Lehmann's bounds on two ¹Σ⁺ levels of LiHeH₂⁵⁺ (line, R = 1.25 bohr)

Two electrons move in the continuum around fixed nuclei: Li, He, H(1) and H(2) lie on a line in that order, with spacing R, where R = 1.25. In atomic units Ĥ = h₁ + h₂ + 1/r₁₂, with h = −∇²/2 − 3/r_Li − 2/r_He − 1/r_H(1) − 1/r_H(2). Energies omit the nuclear repulsion, 1/1.25 + 2/1.25 + 6/1.25 + 2/2.5 + 3/2.5 + 3/3.75 = 10. The point group is C∞v, of whose rotations about the z axis only multiples of 45° are used to sort the states. In the sector ¹Σ⁺ (totally symmetric), the levels are E₀ ≤ E₁ ≤ …, with each multiplet counted once. Enclose the lowest few together.

Energy bounds are rounded outwards (lower ones and ρ down, upper ones up), and certified gaps are rounded up. The height above E₀ and its percentage come from the printed bounds.

The states of h below −1.16 are counted by the eigenvalues above 1 of its Birman–Schwinger kernel. Expanding that in 2024 Sturmians, with a bound on the rest, shows that eigenvalue number 30 is at most 0.98, so there are only 29: 11×σ + 5×π + 3×δ + φ. Gaussian orbitals |i⟩ approximate those, and 2×π + 4×σ more allow for correlation. Bounds on their residuals prove h ≥ Σ eᵢ|i⟩⟨i| − 1.16(1 − P), where P projects on all 37. These are the main ones used below, with their radius about the centre of charge, their mean inverse distance from each kind of centre (which shows where they sit) and their e:

orbital | √⟨r²⟩ | ⟨1/r_Li⟩ | ⟨1/r_He⟩ | ⟨1/r_H(1)⟩ | ⟨1/r_H(2)⟩ | e
1σ | 1.26 | 2.79 | 0.98 | 0.44 | 0.28 | −6.889
2σ | 0.897 | 1.08 | 2.04 | 0.81 | 0.40 | −5.179
3σ | 1.71 | 0.52 | 0.82 | 1.36 | 0.83 | −3.417
4σ | 2.2 | 0.80 | 0.59 | 0.40 | 0.29 | −2.629
5σ | 2.3 | 0.63 | 0.69 | 0.64 | 0.72 | −2.390
6σ | 2.5 | 0.55 | 0.62 | 0.52 | 0.66 | −2.142

Without repulsion a configuration has its bare energy, the sum of its e. A state with an electron outside P is only known to lie above −6.889 − 1.16 = −8.049, a ceiling on every bound from these orbitals. Bazley's projection restores part of the repulsion: by Cauchy–Schwarz, 1/r₁₂ is at least the operator that is (Q r₁₂ Q)⁻¹ on a set Q of configurations and 0 elsewhere, so that replacement lowers every level.

Alone in Q, a configuration is lifted by 1/⟨r₁₂⟩, which is less than its true ⟨1/r₁₂⟩, while the others stay at their bare energies. The lowest few are:

sector | configuration | bare | ⟨r₁₂⟩ | bare + 1/⟨r₁₂⟩ | ⟨1/r₁₂⟩
¹Σ⁺ | (1σ)² | −6.889 − 6.889 = −13.778 | 0.8048 | −12.54 | 1.72
¹Σ⁺ | 1σ 2σ | −6.889 − 5.179 = −12.068 | 1.234 | −11.26 | 1.16
¹Σ⁺ | (2σ)² | −5.179 − 5.179 = −10.358 | 1.119 | −9.46 | 1.26
¹Σ⁺ | 1σ 3σ | −6.889 − 3.417 = −10.306 | 2.469 | −9.90 | 0.554
¹Σ⁺ | 1σ 4σ | −6.889 − 2.629 = −9.518 | 1.838 | −8.97 | 0.744
¹Σ⁺ | 1σ 5σ | −6.889 − 2.390 = −9.279 | 2.419 | −8.87 | 0.647
¹Σ⁺ | 1σ 6σ | −6.889 − 2.142 = −9.031 | 2.643 | −8.65 | 0.527

That projection supplies a ρ ≤ Eₙ. Take the lowest n Ritz functions ψ of K correlated Gaussians, with upper bounds λ and residuals r = (Ĥ − λ)ψ. If their matrix of (Ĥ − x)(Ĥ − ρ) has k negative eigenvalues, then at least k levels lie between x and ρ, so Eₙ₋ₖ > x. That is Lehmann's bound. Even with half its kinetic energy, h is certified to stay above −13.1. So with T the electrons' kinetic energy and any s > 0, Ĥ + c ≥ (T + s)/2 for c = 26.2 + s/2. Dividing the product by Ĥ + c gives a weighted bound, in which (ρ + c)μ takes the place of ‖r‖² when x is near λ, for a certified μ ≥ 2⟨r|(T + s)⁻¹|r⟩. For comparison, "one by one" estimates the gap from applying that to single functions from the top down, each taking as its ρ the better of the result for the level above and Bazley's bound on it.

¹Σ⁺ has 15·16/2 (σ⊗σ) + 7·8/2 (π⊗π) + 3·4/2 (δ⊗δ) + 1·2/2 (φ⊗φ) = 155 configurations. With Q made from the lowest orbitals:

orbitals | size of Q | E₀ ≥ | E₁ ≥ | E₂ ≥
1 | 1 | −12.536 | −12.068 | −10.358
2 | 3 | −12.499 | −11.163 | −10.306
3 | 6 | −12.496 | −11.133 | −9.858
5 | 7 | −12.491 | −11.132 | −9.858
7 | 16 | −12.465 | −11.119 | −9.835
12 | 25 | −12.457 | −11.106 | −9.829
18 | 47 | −12.448 | −11.101 | −9.827
29 | 88 | −12.443 | −11.093 | −9.820
34 | 113 | −12.418 | −11.077 | −9.818
37 | 155 | −12.360 | −11.028 | −9.798

Take n = 2, ρ = −9.798, s = 5 and c = 28.7. In brackets is each Ritz value's gap to its weighted lower bound, with both rounded outwards:

K | λ₀ | λ₁ | seconds
8 | −12.183 (1.978) | −10.784 (2.508) | 0.5
16 | −12.240 (0.452) | −10.888 (1.287) | 1.0
32 | −12.259 (0.081) | −10.925 (0.316) | 2.2
64 | −12.263 (0.013) | −10.933 (0.049) | 6.2
128 | −12.2638 (0.0013) | −10.9347 (0.0054) | 18
256 | −12.26393 (0.00013) | −10.93484 (0.00052) | 64

At K = 256, the certified gaps compare with the estimates from the matrix's diagonal alone:

level | ‖r‖²/(ρ − λ) | unweighted gap | μ(ρ + c)/(ρ − λ) | weighted gap | one by one
E₀ | 0.593/2.46593 ≈ 0.24 | 0.25 | 1.56×10⁻⁵·18.902/2.46593 ≈ 0.00012 | 0.00013 | 0.00021
E₁ | 0.657/1.13684 ≈ 0.58 | 0.58 | 3.06×10⁻⁵·18.902/1.13684 ≈ 0.00051 | 0.00052 | 0.00051

level | leading configurations (uncertified) | best enclosure | height above E₀
E₀ | (1σ)² 90%, 1σ 2σ 7% | [−12.26406, −12.26393] | —
E₁ | 1σ 2σ 86%, (1σ)² 7% | [−10.93536, −10.93484] | [1.32857, 1.32922] (±0.024%)